The lowest D level of three bosons on a centre of charge 25, by a homotopy in the repulsion

Three identical spinless bosons of unit mass and charge −1 move around a fixed charge Z = 25. In the continuum and in atomic units, H = Σᵢ(pᵢ²/2 − 25/rᵢ) + Σᵢ<ⱼ 1/rᵢⱼ. The sector D has L = 2 and even parity, with multiplets at E₁ ≤ E₂ ≤ …. Enclose E₁, starting from the fact that E₃ and the levels below it are at least what they would be without repulsion.

Bounds on energies are rounded outwards (lower ones down, upper ones up), with the limit on Z rounded down. Gaps and distances come from the printed numbers.

In lengths 1/Z, H/Z² = H₀ + λV, where H₀ is hydrogenic, V is the repulsion and λ = 1/Z. As V ≥ 0, each level eₖ(λ) rises with λ, so a lower bound proved at one λ holds at all larger ones. Near λ = 0:
k | configuration | eₖ(0) | slope
1 | 1s²3d | −19/18 ≥ −1.05556 | 0.8475
2 | 1s²4d | −33/32 ≥ −1.03125 | 0.7502
3 | 1s²5d | −51/50 ≥ −1.02000 | 0.7051

Temple's inequality needs a lower bound on e₂ above the trial energy. To first order, e₁ passes e₂(0) at Z = 0.8475/0.02431 = 34.9. So we start higher, from ρ = e₃(0), and raise λ, if there's room, until the level beneath has nearly reached ρ. The Lehmann–Goerisch method, in ball arithmetic, then bounds all levels under ρ from below, and the best bound so far on the top one is the next ρ. The trial functions are sums of Gaussians exp(−Σ aᵢⱼ rᵢ·rⱼ) times (uₓ + iu_y)(vₓ + iv_y), with u and v linear in the rᵢ, projected on D.

1. λ = 0.0146, with ρ = −1.02000 ≤ e₃. First order would put e₂ at −1.0203. With 280 Gaussians (57 s) the Ritz values are −1.04326 and −1.02035, and the lower bounds −1.04327 and −1.02093. The top Ritz value is 0.00035 below ρ, and the new bound on e₂ is 0.00058 below that.

So E₂ ≥ −1.02093Z² for every Z ≤ 68.4. The chain has kept 92% of the distance from e₂(0) to e₃(0). With this ρ, one vector of 240 Gaussians, reoptimized for each Z, gives the following, where gaps are relative to the upper bound's rise above e₁(0).
Z | e₁ ≤ | distance below ρ | e₁ ≥ | gap
24 | −1.020907 | −0.000023 | no bound | –
25 | −1.022267 | 0.001337 | −1.022382 | 0.35%
26 | −1.023525 | 0.002595 | −1.023584 | 0.18%
28 | −1.025775 | 0.004845 | −1.025807 | 0.11%

For Z = 25, multiplying by 625 gives −638.9888 ≤ E₁ ≤ −638.9168 and E₂ − E₁ ≥ 0.83. The bare e₂(0) would have been 0.0090 too low. No such chain can start above H₀'s continuum, which is no higher than −1 in this sector. To first order e₁ gets there at Z = 15.